A quantum dot of 15 unit cubes in three layers

Layer 1:
A · ·
B · ·
C D ·

Layer 2:
· · ·
E F G
H I J

Layer 3:
· · K
L M N
O · ·

Layers are stacked along z, with x to the right and y up the page. Bound the lowest eigenvalue λ of the continuum −∇² in the union of A to O, with ψ = 0 on its surface. Then bound the probabilities of some well-occupied cubes.

Bounds, including those on probabilities, are rounded outwards (lower ones down, upper ones up). Gaps and the probabilities' ranges come from the printed bounds.

Enlarging the dot lowers λ, so the enclosing 3×3×3 box gives λ ≥ π²(1/9 + 1/9 + 1/9) ≥ 3.289. The ball of the same volume 15, with a radius just under 1.5300, lies lower too (Faber–Krahn), so λ ≥ π²/1.5300² ≥ 4.216. Along a wall-to-wall chord of length ℓ, the kinetic energy is at least π²/ℓ² per unit probability. Summed over the axis-parallel chords through a point, 1/ℓ² is 1/9 + 1/9 + 1/4 = 17/36 in C, E, H and L; 1/9 + 1/4 + 1/4 = 11/18 in F, G, I and N; 1/9 + 1/9 + 1 = 11/9 in B; 1/9 + 1/4 + 1 = 49/36 in J, M and O; 1/4 + 1/4 + 1 = 3/2 in D; 1/9 + 1 + 1 = 19/9 in A; and no less in K. So λ ≥ 17π²/36 ≥ 4.660.

A plane section, which costs at least its own lowest level (certified separately), can replace two of the chords. Each cube then pays for its section and for the chord normal to it.

normal | sections and their lower bounds | a cheapest cube | λ ≥
x | ABCEHLO 3.47; DFIM, GJKN 8.58 | E: 3.47 + π²/9 | 4.56
y | BEFGLMN 3.47; CDHIJO 4.47; A, K 19.73 | B: 3.47 + π²/9 | 4.56
z | EFGHIJ 3.56; KLMNO 8.98; ABCD 9.35 | E: 3.56 + π²/9 | 4.65

The inscribed 1×2×3 box BCEHLO gives λ ≤ 49π²/36 ≤ 13.44. A better trial state mixes the normalized ground states of four boxes, each extended by zero: u₁ on BCEHLO (1×2×3, level 13.44), u₂ on EFGHIJ (3×2×1, level 13.44), u₃ on EFGLMN (3×1×2, level 13.44) and u₄ on CDHI (2×1×2, level 14.81). Where they overlap, (∫uᵢuⱼ, ∫∇uᵢ·∇uⱼ) is (0.256, 1.20) for u₁u₂; (0.174, 0.812) for u₁u₃; (0.291, 1.77) for u₁u₄ and u₂u₄; (0.360, 2.18) for u₂u₃. These are rounded to the safe side, and ψ = 9u₁ + 10u₂ + 8u₃ + 5u₄ has ∫ψ² ≥ 454.026 and ∫|∇ψ|² ≤ 4681.078, so λ ≤ 10.32.

Hersch's method gives each shared face its own number p, and adds p∫ψ² over that face to the energy on one side and −p∫ψ² on the other, which changes nothing in total. Each cube then separates into intervals with these Robin coefficients at their ends (∞ at walls), and λ is at least the lowest cube's level. The table gives each interval's two coefficients and its ground state, with rounded constants and coordinates measured within the cube, and adds up the exact levels, each rounded down.

cube | x ends: ground state | y | z | level ≥
A | (∞, ∞): sin(πx) | (−3.4, ∞): sinh(3.39(1−y)) | (∞, ∞): sin(πz) | 9.86 − 11.51 + 9.86 = 8.21
B | (∞, ∞): sin(πx) | (−1, 3.4): sinh(0.751(1−y) + 0.22) | (∞, −1.5): sinh(1.29z) | 9.86 − 0.57 − 1.66 = 7.63
C | (∞, 0.5): sin(1.84x) | (∞, 1): sin(2.03y) | (∞, −0.9): sin(0.542z) | 3.37 + 4.11 + 0.29 = 7.77
D | (−0.5, ∞): sin(1.17(1−x)) | (∞, ∞): sin(πy) | (∞, −1.9): sinh(1.80z) | 1.35 + 9.86 − 3.24 = 7.97
E | (∞, 0.4): sin(1.79x) | (0.1, ∞): sin(1.63(1−y)) | (1.5, 0.9): cos(1.39z − 0.82) | 3.20 + 2.66 + 1.94 = 7.80
F | (−0.4, 1.1): sin(0.459(1−x) + 0.39) | (0.1, ∞): sin(1.63(1−y)) | (∞, 1.6): sin(2.20z) | 0.21 + 2.66 + 4.83 = 7.70
G | (−1.1, ∞): sinh(0.553(1−x)) | (0.9, ∞): sin(1.99(1−y)) | (∞, 0.9): sin(1.99z) | −0.31 + 3.97 + 3.97 = 7.63
H | (∞, 0.5): sin(1.84x) | (∞, −0.1): sin(1.50y) | (0.9, 1.7): cos(1.43z − 0.56) | 3.37 + 2.26 + 2.05 = 7.68
I | (−0.5, 1.7): sin(0.499(1−x) + 0.29) | (∞, −0.1): sin(1.50y) | (1.9, ∞): sin(2.27(1−z)) | 0.24 + 2.26 + 5.14 = 7.64
J | (−1.7, ∞): sinh(1.55(1−x)) | (∞, −0.9): sin(0.542y) | (∞, ∞): sin(πz) | −2.42 + 0.29 + 9.86 = 7.73
K | (∞, ∞): sin(πx) | (−3.4, ∞): sinh(3.39(1−y)) | (∞, ∞): sin(πz) | 9.86 − 11.51 + 9.86 = 8.21
L | (∞, 0.5): sin(1.84x) | (0.9, ∞): sin(1.99(1−y)) | (−0.9, ∞): sin(0.542(1−z)) | 3.37 + 3.97 + 0.29 = 7.63
M | (−0.5, 0.6): sinh(0.440(1−x) + 0.94) | (∞, ∞): sin(πy) | (−1.6, ∞): sinh(1.43(1−z)) | −0.20 + 9.86 − 2.04 = 7.62
N | (−0.6, ∞): sin(1.05(1−x)) | (∞, 3.4): sin(2.51y) | (−0.9, ∞): sin(0.542(1−z)) | 1.10 + 6.28 + 0.29 = 7.67
O | (∞, ∞): sin(πx) | (∞, −0.9): sin(0.542y) | (−1.7, ∞): sinh(1.55(1−z)) | 9.86 + 0.29 − 2.42 = 7.73

Hence λ ≥ 7.62, set by M, which beats the planes' 4.65. Subdividing tightens this. Each row below uses the optimal p on its grid for the lower bound, and Rayleigh–Ritz with piecewise triquadratic functions for the upper one. Graded parts grow as 1:3:5 from both ends.

parts per side | numbers p | functions | lower | upper | gap/upper | time
1 | 21 | 43 | 7.72 | 9.15 | 16% | 9 ms
2 equal | 264 | 615 | 8.10 | 8.92 | 9.2% | 50 ms
4 equal | 2496 | 6223 | 8.42 | 8.83 | 4.6% | 0.6 s
4 graded | 2496 | 6223 | 8.53 | 8.80 | 3.1% | 0.6 s
6 graded | 8856 | 22583 | 8.64 | 8.79 | 1.7% | 4.5 s

Add a potential ±v where the ground state has probability P. As a trial state it gives λ(±v) ≤ λ ± vP, so with λ ≤ 8.79, Hersch's lower bounds on λ(+v) and λ(−v) confine P.

place | v | λ(+v) ≥ | λ(−v) ≥ | proved range of P | best trial state
E | 5 | 9.30 | 7.02 | 10.2% to 35.4% | 22.3%
H | 5 | 9.26 | 7.05 | 9.4% to 34.8% | 21.4%
F | 5 | 9.11 | 7.22 | 6.4% to 31.4% | 16.5%